Choosing operators to bound an observable: 5 electrons in 4 orbitals of the thioformyl radical

The thioformyl radical (CHS, SMILES [CH]=S). Bond lengths in Å: C–S 1.56. We keep 5 electrons in 4 localized ROHF/cc-pVDZ orbitals of the doublet, and freeze the other 18. Filled in the mean field: 1 = σ(C–S), 2 = π(C–S). Half filled: 3 = π*(C–S). Empty: 4 = σ*(C–S).

Let a_p and b_p remove an up and a down electron from orbital p, and E_pq = a_p†a_q + b_p†b_q. Then H = Σ h_pq E_pq + ½ Σ (pq|rs) (E_pq E_rs − δ_qr E_ps) is defined by these rounded integrals, with h_pq = h_qp and (pq|rs) = (qp|rs) = (rs|pq). Any others are set to zero. That can drop small repulsion integrals, apart from their mean field, which we add to h. With that and the rounding, this H is only a model of the active space. Energies are in millihartree.
h11 = −2904, h22 = −2031, h33 = −1853, h44 = −1711, h12 = 2, h13 = 40, h14 = −100, h23 = −123, h24 = −43, h34 = −39
(11|11) = 704, (11|22) = 445, (11|33) = 434, (11|44) = 570, (22|22) = 424, (22|33) = 360, (22|44) = 416, (33|33) = 473, (33|44) = 411, (44|44) = 522
(12|12) = 48, (13|13) = 25, (14|14) = 115, (23|23) = 91, (24|24) = 25, (34|34) = 27
(11|12) = −3, (11|13) = −27, (11|14) = 62, (11|23) = 42, (11|24) = 15, (11|34) = 12, (22|12) = −11, (22|13) = −11, (22|14) = −19, (22|23) = −28, (22|24) = 17, (22|34) = 13, (33|12) = 23, (33|13) = 23, (33|14) = 66, (33|23) = 86, (33|34) = −8, (44|12) = −6, (44|13) = −20, (44|14) = 44, (44|23) = 20, (44|24) = 9, (44|34) = 5
(12|13) = 17, (12|14) = 12, (12|23) = 14, (12|24) = −14, (12|34) = 20, (13|14) = 14, (13|23) = 21, (13|24) = 9, (13|34) = 7, (14|23) = 69, (14|24) = −7, (14|34) = −19, (23|24) = −4, (23|34) = −17, (24|34) = 2

E₀ is the lowest energy of this finite-basis H for 5 electrons with total spin 1/2. ⟨H⟩ is linear in the moments γ_pq = ⟨E_pq⟩ and Γ(pq|rs) = ⟨E_pq E_rs⟩ − δ_qr γ_ps, the spin-free one- and two-electron reduced density matrices (RDMs). As H is real, we can take the state to be real, with γ_pq = γ_qp and Γ(pq|rs) = Γ(rs|pq) = Γ(qp|sr). Minimizing ⟨H⟩ over all values of the moments that meet a chosen set of necessary conditions is a semidefinite program, and gives a lower bound (the variational 2-RDM method, or bootstrap).

Our operators are the excitations E_pq, the triplet excitations M_pq = √6 b_p†a_q, the singlet pairs S_pq = b_q a_p + b_p a_q, the triplet pairs T_pq = √6 a_q a_p, the hole pairs S† and T†, and c_p = √2 a_p and c†. The square roots only clear fractions. Averaging a state over all directions of its spin leaves γ and Γ unchanged, so we always do so, for trial states too. Then γ and Γ determine the averages of our operators' products. Normal ordering gives
⟨E_pq†E_rs⟩ = δ_pr γ_qs + Γ(qp|rs)
⟨M_pq†M_rs⟩ = 3δ_pr γ_qs − Γ(qp|rs) − 2Γ(qs|rp)
⟨S_pq†S_rs⟩ = Γ(pr|qs) + Γ(ps|qr)

The N-representability conditions that we impose are:
- Sum rules, two for the number of electrons and one for the total spin: Σ γ_pp = 5, Σ_r Γ(pq|rr) = 4γ_pq and Σ Γ(pq|qp) = −4.
- Box bounds: 0 ≤ γ_pp ≤ 2, 0 ≤ Γ(pp|qq) ≤ 4, and any other γ is within ±1 and Γ within ±2.
- ⟨A†A⟩ ≥ 0 for each single operator A above.
- The square O†O has ⟨O†O⟩ ≥ 0 for every real combination O of the operators in a chosen basis, so that their moment matrix ⟨A†B⟩ is positive semidefinite. It has a block for each type of operator, and the constant 1 counts as type E. Complete blocks give the P (S, T), Q (S†, T†) and G (E, M) conditions.

This H is small enough to diagonalize, so we do that first. To make a trial state, we take the main kets of the exact lowest state, and optimize and round their amplitudes. This trial state, which we don't normalize, gives an upper bound. In its kets, pq creates the singlet pair a_p†b_q† + a_q†b_p†, pp creates a_p†b_p†, and a lone p creates a_p†.
ψ = 500|11 22 3⟩ − 26|22 44 3⟩ + 21|14 33 2⟩ − 12|11 33 2⟩ − 10|11 44 3⟩ + 7|11 23 4⟩ − 6|22 44 1⟩ − 5|11 34 2⟩ − 4|12 33 4⟩ + 4|22 33 4⟩ + 3|22 34 1⟩
Its energy is U ≈ −7452.564, and its correlation energy, counted from its first ket, is 13.6. The orbitals hold 1.99, 1.99, 1.00 and 0.01 electrons, each rounded separately. By the gap we mean U minus the lower bound, and by a gain or loss a rise or fall of the lower bound. We also solve with complete blocks beforehand, and use that bound and E₀ to judge our progress and decide when to stop.

We want to bound X = γ22 in the lowest state with this number and spin. It is the number of electrons in orbital 2, and is 1.9935 in ψ. That lowest state has ⟨H⟩ ≤ U, so we add that to the conditions, and find the least and the greatest X that they allow. We start from an empty basis, and add 18 operators by a greedy search for the energy's bound. That gives this basis:
Complete blocks: S†, T†
Block M: M34, M44

We first find the interval that complete blocks allow, so that we can stop if ours gets nearly as narrow. At each step we look for single operators or groups of up to three that would rule out the solution at either end, and shortlist them by cheap estimates that use ψ. We try each candidate by solving for both ends again, and keep the one that narrows the interval most per operator. Those that we show or work through are picked afterwards: the winner, the best for each end and for the energy, and a sample that favours the better ones. We give each with the lowest eigenvalue that its block would have at each end's solution, and with what it would gain for the energy's own lower bound. The ends are rounded outwards, and their rises and falls follow from the rounded ends. Choices are made before rounding, and ties or very near ties are broken arbitrarily. Gains, losses and computed bounds follow from the rounded gaps, so a very small gain or loss shows as zero. Moments, matrix entries, weights and other diagnostics are each rounded from unrounded values, so they can disagree in the last digits, or show as zero when small. Numbers are computed in floating point unless they are called proved. Proved bounds are also rounded outwards, and the proof rounds U up. By the minimizer we mean the optimal moments, taken near their analytic centre if they aren't unique.

Step 1. Now 1.8592 ≤ X ≤ 2.0000, and the gap is 19.11. We try 22 candidates, and show 9.
The solution with the least X has Γ(14|23) = −0.26 (−0.09 in ψ; coefficient 138 in ⟨H⟩, counting every term with this moment), γ11 = 1.96, γ22 = 1.86, γ44 = 0.048, Γ(14|14) = −0.21, Γ(14|32) = −0.02, Γ(14|41) = −0.013 and Γ(23|32) = −0.99. For O = E14 + 0.3 E32 + 0.1 E41,
⟨O†O⟩ = [γ44 + Γ(14|41)] + 0.09[γ22 + Γ(23|32)] + 0.01[γ11 + Γ(14|41)] + 0.6Γ(14|23) + 0.2Γ(14|14) + 0.06Γ(14|32) = 0.035 + 0.078 + 0.019 − 0.156 − 0.042 − 0.001 = −0.067, against 0.048 in ψ.
add | eigenvalue at the least X | at the greatest | rise of the least X | fall of the greatest | gain for the energy
E14, E32, E34 | −0.10 | −0.10 | 0.0318 | 0.0000 | 3.89
E14, E32, E41 | −0.062 | −0.0071 | 0.0427 | 0.0000 | 5.54
E14, E34, E43 | −0.045 | −0.14 | 0.0034 | 0.0000 | 1.80
M11 | −0.00011 | 0.0027 | 0.0001 | 0.0000 | 0.01
M14 | −0.13 | −0.18 | 0.0077 | 0.0000 | 0.85
M23 | −0.00014 | 0 | 0.0000 | 0.0000 | 0.02
M31 | −0.0044 | −0.0059 | 0.0008 | 0.0000 | 0.14
M41 | −0.0011 | 0.016 | 0.0002 | 0.0000 | 0.01
S14, S34 | −0.052 | −0.13 | 0.0045 | 0.0000 | 1.27
We keep E14, E32 and E41.

Step 2. Now 1.9019 ≤ X ≤ 2.0000, and the gap is 13.57. We try 23 candidates, and show 12.
The solution with the least X has Γ(14|43) = 0.12 (0.00 in ψ; coefficient −38 in ⟨H⟩), γ44 = 0.04, Γ(14|41) = 0.01 and Γ(34|43) = −0.04. For O = E34 − 0.8 E14,
⟨O†O⟩ = [γ44 + Γ(34|43)] + 0.64[γ44 + Γ(14|41)] − 1.6Γ(14|43) = 0.000 + 0.032 − 0.192 = −0.160, against 0.019 in ψ.
add | at the least | at the greatest | rise | fall | energy
E24, E34, E43 | −0.26 | −0.15 | 0.0368 | 0.0000 | 5.69
E33 | −0.00075 | −0.0016 | 0.0003 | 0.0000 | 0.34
E34 | −0.16 | −0.12 | 0.0256 | 0.0000 | 3.84
E43 | −0.018 | −0.010 | 0.0081 | 0.0000 | 0.99
E44 | −0.00040 | −0.068 | 0.0000 | 0.0000 | 0.77
M11 | −0.030 | 0.0005 | 0.0066 | 0.0000 | 0.25
M14 | −0.13 | −0.20 | 0.0203 | 0.0000 | 4.37
M31 | −0.026 | −0.0074 | 0.0037 | 0.0000 | 0.12
M32 | −0.031 | 0.017 | 0.0016 | 0.0000 | 0.00
M42 | −0.086 | 0.017 | 0.0025 | 0.0000 | 0.00
M43 | −0.017 | −0.045 | 0.0006 | 0.0000 | 0.28
S33, S44 | −0.12 | −0.32 | 0.0028 | 0.0000 | 1.42
We keep E34, which moves an electron from σ*(C–S) to π*(C–S).

Step 3. Now 1.9275 ≤ X ≤ 2.0000, and the gap is 9.73. We try 23 candidates, and show 11.
The solution with the least X has Γ(14|33) = −0.16 (−0.01 in ψ; coefficient 132 in ⟨H⟩) and Γ(14|14) = −0.15 (−0.10 in ψ; coefficient 115 in ⟨H⟩). For A = E14, B = E32, C = E33 and D = E41,
⟨A†A⟩ = γ44 + Γ(14|41) = 0.032
⟨A†B⟩ = Γ(14|23) = −0.133, ⟨B†B⟩ = γ22 + Γ(23|32) = 0.93
⟨A†C⟩ = Γ(14|33) = −0.165, ⟨B†C⟩ = γ23 + Γ(23|33) = 0.19, ⟨C†C⟩ = γ33 + Γ(33|33) = 1.21
⟨A†D⟩ = Γ(14|14) = −0.155, ⟨B†D⟩ = Γ(14|32) = −0.02, ⟨C†D⟩ = Γ(14|33) = −0.16, ⟨D†D⟩ = γ11 + Γ(14|41) = 1.98
So O = A + 0.1B + 0.1C + 0.1D has ⟨O†O⟩ = −0.017, against 0.014 in ψ.
add | at the least | at the greatest | rise | fall | energy
E13 | −0.0044 | −0.0011 | 0.0028 | 0.0000 | 0.57
E22 | −0.0042 | −0.00033 | 0.0032 | 0.0000 | 0.18
E24 | −0.11 | −0.000033 | 0.0021 | 0.0000 | 0.01
E31 | −0.00040 | −0.00087 | 0.0003 | 0.0000 | 0.09
E33 | −0.023 | −0.0029 | 0.0123 | 0.0000 | 2.02
E43 | −0.023 | −0.028 | 0.0075 | 0.0000 | 1.76
E44 | −0.044 | −0.070 | 0.0066 | 0.0000 | 2.46
M13 | −0.000066 | −0.0041 | 0.0000 | 0.0000 | 0.14
M14 | −0.18 | −0.19 | 0.0068 | 0.0000 | 2.09
S13, S44 | 0.033 | −0.015 | 0.0000 | 0.0000 | 0.10
S14, S33, S44 | −0.18 | −0.32 | 0.0110 | 0.0002 | 3.92
We keep E33, which counts the electrons in π*(C–S).

Step 4. Now 1.9398 ≤ X ≤ 2.0000, and the gap is 7.71. We try 26 candidates, and show 6.
The solution with the least X has Γ(34|34) = −0.15 (0.00 in ψ; coefficient 27 in ⟨H⟩), Γ(11|33) = 2.07, Γ(13|31) = −1.03, Γ(13|33) = 0.01, Γ(14|34) = 0.10, Γ(33|33) = 0.12 and Γ(44|44) = 0.03. For O = S44 + 0.7 S33 − 0.2 S13,
⟨O†O⟩ = 2Γ(44|44) + 0.98Γ(33|33) + 0.04[Γ(11|33) + Γ(13|31)] + 2.8Γ(34|34) − 0.8Γ(14|34) − 0.56Γ(13|33) = 0.06 + 0.12 + 0.04 − 0.42 − 0.08 − 0.01 = −0.29, against 0.052 in ψ.
add | at the least | at the greatest | rise | fall | energy
E22 | −0.014 | −0.064 | 0.0029 | 0.0000 | 0.74
E23 | −0.016 | −0.00037 | 0.0054 | 0.0000 | 0.74
E43 | −0.031 | −0.025 | 0.0118 | 0.0001 | 1.97
M22 | −0.0032 | 0 | 0.0002 | 0.0000 | 0.00
M43 | −0.020 | −0.031 | 0.0007 | 0.0000 | 0.57
S13, S33, S44 | −0.20 | −0.27 | 0.0063 | 0.0001 | 1.93
We keep E43, which moves an electron from π*(C–S) to σ*(C–S).

Step 5. Now 1.9516 ≤ X ≤ 1.9999, and the gap is 5.74. We try 24 candidates, and show 8.
The solution with the greatest X has Γ(14|44) = 0.076 (0.00 in ψ; coefficient 88 in ⟨H⟩), Γ(11|11) = 1.99, Γ(11|14) = 0.04, Γ(11|44) = 0.00, Γ(14|14) = −0.14, Γ(14|41) = 0.00 and Γ(44|44) = 0.01. For O = S14 − S44 − 0.1 S11,
⟨O†O⟩ = [Γ(11|44) + Γ(14|41)] + 2Γ(44|44) + 0.02Γ(11|11) − 4Γ(14|44) − 0.4Γ(11|14) + 0.4Γ(14|14) = 0.00 + 0.02 + 0.04 − 0.30 − 0.02 − 0.06 = −0.32, against 0.024 in ψ.
add | at the least | at the greatest | rise | fall | energy
1 | −0.015 | −0.056 | 0.0019 | 0.0002 | 0.69
E21 | −0.0037 | −0.000034 | 0.0011 | 0.0000 | 0.00
E23 | −0.012 | −0.0018 | 0.0040 | 0.0002 | 1.14
E31 | −0.00041 | −0.0035 | 0.0006 | 0.0000 | 0.26
M14, M23, M24 | −0.074 | −0.21 | 0.0003 | 0.0001 | 0.61
M21, M23, M24 | −0.072 | −0.00069 | 0.0004 | 0.0000 | 0.01
S11, S14, S44 | −0.0032 | −0.16 | 0.0000 | 0.0002 | 0.97
S14, S33, S44 | −0.024 | −0.18 | 0.0002 | 0.0003 | 1.06
We keep E23, which moves an electron from π*(C–S) to π(C–S).

Step 6. Now 1.9556 ≤ X ≤ 1.9997, and the gap is 4.60. We try 24 candidates, and show 9.
The solution with the least X has Γ(14|33) = −0.067 (−0.01 in ψ; coefficient 132 in ⟨H⟩), γ22 = 1.96, γ33 = 1.040, γ44 = 0.022, Γ(14|22) = 0.004, Γ(14|41) = 0.007, Γ(22|22) = 1.92, Γ(22|33) = 1.998 and Γ(33|33) = 0.081. For O = E14 + 0.6 E33 − 0.3 E22,
⟨O†O⟩ = [γ44 + Γ(14|41)] + 0.36[γ33 + Γ(33|33)] + 0.09[γ22 + Γ(22|22)] + 1.2Γ(14|33) − 0.6Γ(14|22) − 0.36Γ(22|33) = 0.029 + 0.404 + 0.349 − 0.080 − 0.002 − 0.719 = −0.019, against 0.014 in ψ.
add | at the least | at the greatest | rise | fall | energy
1 | −0.027 | −0.057 | 0.0080 | 0.0006 | 1.48
E22 | −0.033 | −0.073 | 0.0096 | 0.0006 | 1.52
E24 | −0.038 | −0.0035 | 0.0031 | 0.0000 | 0.19
M21 | −0.000078 | −0.0013 | 0.0000 | 0.0000 | 0.01
M24 | −0.061 | −0.0057 | 0.0002 | 0.0000 | 0.06
M31 | −0.0013 | −0.0064 | 0.0001 | 0.0000 | 0.09
M43 | −0.0029 | −0.0077 | 0.0001 | 0.0000 | 0.02
S14, S33, S44 | −0.071 | −0.19 | 0.0042 | 0.0008 | 1.46
S33, S44 | −0.030 | −0.12 | 0.0005 | 0.0001 | 0.13
We keep E22, which counts the electrons in π(C–S).

Step 7. Now 1.9652 ≤ X ≤ 1.9991, and the gap is 3.08. We try 21 candidates, and show 7.
The solution with the least X has Γ(14|44) = −0.008 (0.000 in ψ; coefficient 88 in ⟨H⟩) and Γ(11|44) = 0.016 (0.008 in ψ). For A = M14, B = M44 and C = M34,
⟨A†A⟩ = 3γ44 − 2Γ(11|44) − Γ(14|41) = 0.0173
⟨A†B⟩ = −3Γ(14|44) = 0.0251, ⟨B†B⟩ = 3γ44 − 3Γ(44|44) = 0.035
⟨A†C⟩ = −2Γ(13|44) − Γ(14|43) = −0.0019, ⟨B†C⟩ = −3Γ(34|44) = −0.0092, ⟨C†C⟩ = 3γ44 − 2Γ(33|44) − Γ(34|43) = 0.006
So O = A − 0.8B − 0.7C has ⟨O†O⟩ = −0.0052, against 0.036 in ψ.
add | at the least | at the greatest | rise | fall | energy
E11 | −0.0021 | −0.000012 | 0.0014 | 0.0000 | 0.03
E12 | −0.000044 | −0.000004 | 0.0000 | 0.0000 | 0.00
E24 | −0.027 | −0.023 | 0.0023 | 0.0001 | 0.18
E31 | −0.0018 | −0.0043 | 0.0013 | 0.0002 | 0.23
E42 | −0.00048 | −0.000047 | 0.0006 | 0.0000 | 0.08
M14 | −0.0025 | 0.011 | 0.0000 | 0.0000 | 0.00
M14, M23, M41 | −0.030 | −0.038 | 0.0035 | 0.0001 | 0.33
We keep E24, which moves an electron from σ*(C–S) to π(C–S).

Step 8. Now 1.9675 ≤ X ≤ 1.9990, and the gap is 2.897. We try 22 candidates, and show 8.
The solution with the least X has Γ(24|24) = −0.117 (−0.04 in ψ; coefficient 25 in ⟨H⟩), Γ(24|42) = −0.0177 (−0.010 in ψ; coefficient 25 in ⟨H⟩), γ22 = 1.97 and γ44 = 0.0182. For O = E24 + 0.06 E42,
⟨O†O⟩ = [γ44 + Γ(24|42)] + 0.0036[γ22 + Γ(24|42)] + 0.12Γ(24|24) = 0.0005 + 0.0070 − 0.0140 = −0.0065, against 0.0043 in ψ.
add | at the least | at the greatest | rise | fall | energy
1 | −0.0025 | −0.00011 | 0.0010 | 0.0000 | 0.048
E12 | −0.00014 | −0.000004 | 0.0000 | 0.0000 | 0.005
E21, E31 | −0.0045 | −0.0027 | 0.0037 | 0.0004 | 0.572
E42 | −0.0070 | −0.00030 | 0.0034 | 0.0001 | 0.416
M11, M14, M41 | −0.021 | −0.0042 | 0.0036 | 0.0001 | 0.297
M21 | −0.00052 | 0.0010 | 0.0000 | 0.0000 | 0.000
M43 | −0.0032 | 0.0024 | 0.0000 | 0.0000 | 0.000
S33, S44 | −0.033 | −0.10 | 0.0005 | 0.0005 | 0.225
We keep E42, which moves an electron from π(C–S) to σ*(C–S).

Step 9. Now 1.9709 ≤ X ≤ 1.9989, and the gap is 2.481. We try 17 candidates, and show 7.
The solution with the least X has Γ(24|42) = −0.015 (−0.010 in ψ; coefficient 25 in ⟨H⟩) and Γ(13|24) = 0.052 (0.034 in ψ; coefficient 18 in ⟨H⟩). For A = E24, B = E31 and C = E42,
⟨A†A⟩ = γ44 + Γ(24|42) = 0.0024
⟨A†B⟩ = Γ(13|24) = 0.052, ⟨B†B⟩ = γ11 + Γ(13|31) = 0.97
⟨A†C⟩ = Γ(24|24) = −0.064, ⟨B†C⟩ = Γ(13|42) = 0.00, ⟨C†C⟩ = γ22 + Γ(24|42) = 1.96
So O = A − 0.05B + 0.03C has ⟨O†O⟩ = −0.0025, against 0.00048 in ψ.
add | at the least | at the greatest | rise | fall | energy
E11 | −0.0015 | −0.000026 | 0.0010 | 0.0000 | 0.037
E21 | −0.0032 | −0.0014 | 0.0016 | 0.0002 | 0.208
E31 | −0.0045 | −0.0018 | 0.0025 | 0.0001 | 0.328
M11 | −0.0071 | −0.0023 | 0.0003 | 0.0000 | 0.046
M14 | −0.0012 | 0.0078 | 0.0000 | 0.0000 | 0.000
M43 | −0.0036 | 0.0029 | 0.0000 | 0.0000 | 0.000
S33, S44 | −0.047 | −0.10 | 0.0009 | 0.0004 | 0.246
We keep E31, which moves an electron from σ(C–S) to π*(C–S).

Step 10. Now 1.9734 ≤ X ≤ 1.9988, and the gap is 2.153. We try 14 candidates, and show 9.
The solution with the least X has γ14 = −0.024 (−0.008 in ψ; coefficient −200 in ⟨H⟩) and Γ(24|42) = −0.014 (−0.010 in ψ; coefficient 25 in ⟨H⟩). For A = E24, B = E21 and C = E42,
⟨A†A⟩ = γ44 + Γ(24|42) = 0.00319
⟨A†B⟩ = γ14 + Γ(12|24) = −0.00606, ⟨B†B⟩ = γ11 + Γ(12|21) = 0.0259
⟨A†C⟩ = Γ(24|24) = −0.0641, ⟨B†C⟩ = Γ(12|42) = 0.000, ⟨C†C⟩ = γ22 + Γ(24|42) = 1.96
So O = A + 0.2B + 0.03C has ⟨O†O⟩ = −0.00028, against 0.0013 in ψ.
add | at the least | at the greatest | rise | fall | energy
1 | −0.0024 | −0.000053 | 0.0010 | 0.0000 | 0.042
E12 | −0.00010 | −0.000006 | 0.0001 | 0.0000 | 0.008
E21 | −0.0022 | −0.0013 | 0.0015 | 0.0002 | 0.231
M14 | −0.00033 | 0.0094 | 0.0000 | 0.0000 | 0.000
M14, M41 | −0.015 | −0.0061 | 0.0033 | 0.0001 | 0.241
M14, M41, M43 | −0.017 | −0.010 | 0.0037 | 0.0002 | 0.284
S11, S33, S44 | −0.068 | −0.11 | 0.0020 | 0.0007 | 0.465
S11, S44 | −0.017 | −0.0073 | 0.0004 | 0.0001 | 0.149
S33, S44 | −0.056 | −0.10 | 0.0013 | 0.0005 | 0.299
We keep E21, which moves an electron from σ(C–S) to π(C–S).

Step 11. Now 1.9749 ≤ X ≤ 1.9986, and the gap is 1.922. We try 12 candidates, and show 7.
The solution with the least X has Γ(11|44) = 0.018 (0.008 in ψ) and Γ(14|14) = −0.129 (−0.103 in ψ; coefficient 115 in ⟨H⟩). For A = M14 and B = M41,
⟨A†A⟩ = 3γ44 − 2Γ(11|44) − Γ(14|41) = 0.014
⟨A†B⟩ = −3Γ(14|14) = 0.39, ⟨B†B⟩ = 3γ11 − 2Γ(11|44) − Γ(14|41) = 5.92
So O = A − 0.07B has ⟨O†O⟩ = −0.012, against 0.0029 in ψ.
add | at the least | at the greatest | rise | fall | energy
1 | −0.0016 | −0.000051 | 0.0006 | 0.0000 | 0.027
M11 | −0.0033 | −0.0023 | 0.0001 | 0.0001 | 0.002
M14, M41 | −0.014 | −0.0071 | 0.0037 | 0.0002 | 0.316
M14, M41, M43 | −0.015 | −0.011 | 0.0042 | 0.0003 | 0.364
S11, S33, S44 | −0.069 | −0.11 | 0.0027 | 0.0008 | 0.744
S11, S44 | −0.017 | −0.013 | 0.0007 | 0.0003 | 0.388
S33, S44 | −0.057 | −0.10 | 0.0018 | 0.0006 | 0.404
We keep M14 and M41.

Step 12. Now 1.9786 ≤ X ≤ 1.9984, and the gap is 1.606. We try 20 candidates, and show 8.
The solution with the least X has Γ(34|34) = −0.042 (0.00 in ψ; coefficient 27 in ⟨H⟩), Γ(11|11) = 1.98, Γ(13|13) = 0.00, Γ(14|14) = −0.11, Γ(33|33) = 0.03 and Γ(44|44) = 0.003. For O = S44 + 0.7 S33 + 0.1 S11,
⟨O†O⟩ = 2Γ(44|44) + 0.98Γ(33|33) + 0.02Γ(11|11) + 2.8Γ(34|34) + 0.4Γ(14|14) + 0.28Γ(13|13) = 0.006 + 0.029 + 0.040 − 0.118 − 0.044 + 0.000 = −0.087, against 0.021 in ψ.
add | at the least | at the greatest | rise | fall | energy
M21 | −0.00068 | −0.000060 | 0.0003 | 0.0000 | 0.006
M24 | −0.000015 | −0.00079 | 0.0000 | 0.0001 | 0.002
M31 | −0.00081 | −0.00061 | 0.0004 | 0.0001 | 0.040
M32 | −0.0025 | −0.00051 | 0.0009 | 0.0001 | 0.082
M33 | −0.00047 | −0.00076 | 0.0002 | 0.0001 | 0.037
M42 | −0.00029 | −0.00013 | 0.0002 | 0.0001 | 0.010
S11, S33, S44 | −0.060 | −0.10 | 0.0019 | 0.0006 | 0.448
S33, S44 | −0.052 | −0.091 | 0.0013 | 0.0005 | 0.287
We keep M32, which moves an electron from π(C–S) to π*(C–S) and flips its spin.

Step 13. Now 1.9795 ≤ X ≤ 1.9983, and the gap is 1.524. We try 21 candidates, and show 6.
The solution with the greatest X has Γ(14|14) = −0.1137 (−0.103 in ψ; coefficient 115 in ⟨H⟩), Γ(44|44) = 0.0057 (0.0064 in ψ) and Γ(11|11) = 1.99. For O = S44 + 0.06 S11,
⟨O†O⟩ = 2Γ(44|44) + 0.0072Γ(11|11) + 0.24Γ(14|14) = 0.01140 + 0.01433 − 0.02729 = −0.00156, against 0.0024 in ψ.
add | at the least | at the greatest | rise | fall | energy
E11 | −0.00074 | −0.000061 | 0.0006 | 0.0000 | 0.035
M12 | −0.000009 | −0.000002 | 0.0000 | 0.0000 | 0.001
M22 | −0.000002 | −0.000005 | 0.0000 | 0.0000 | 0.000
M23 | −0.00019 | −0.00017 | 0.0001 | 0.0000 | 0.004
S11, S44 | −0.00093 | −0.0016 | 0.0000 | 0.0000 | 0.039
S33, S44 | −0.050 | −0.091 | 0.0011 | 0.0004 | 0.268
We keep S33 and S44.

We have added 17 operators. We stop here to keep the program small. A greedy search for the energy's bound, in which we allow larger groups, would have added E14, E21, E22, E23, E24, E31, E32, E33, E34, E41, E42, E43, E44, S11, S22, S33 and S44 instead.
basis | least X | greatest X | energy's gap
chosen for X | 1.9806 | 1.9979 | 1.256
chosen for the energy | 1.9782 | 1.9977 | 1.073
complete | 1.9846 | 1.9970 | 0.713

For a proof, we bound H + fX from below with our basis, where 1/|f| is about the multiplier of the energy condition at each end. The certificates, rounded to rational numbers and verified in exact arithmetic, prove that in every state with this number and spin:
⟨H⟩ + 140X ≥ −7175.273, so ⟨H⟩ ≤ −7452.563 gives X ≥ 1.9806.
⟨H⟩ − 770X ≥ −8990.873, so ⟨H⟩ ≤ −7452.563 gives X ≤ 1.9979.
So we have proved 1.9806 ≤ X ≤ 1.9979 in the lowest state of this H with this number and spin. The exact state from our earlier diagonalization has X ≈ 1.9934.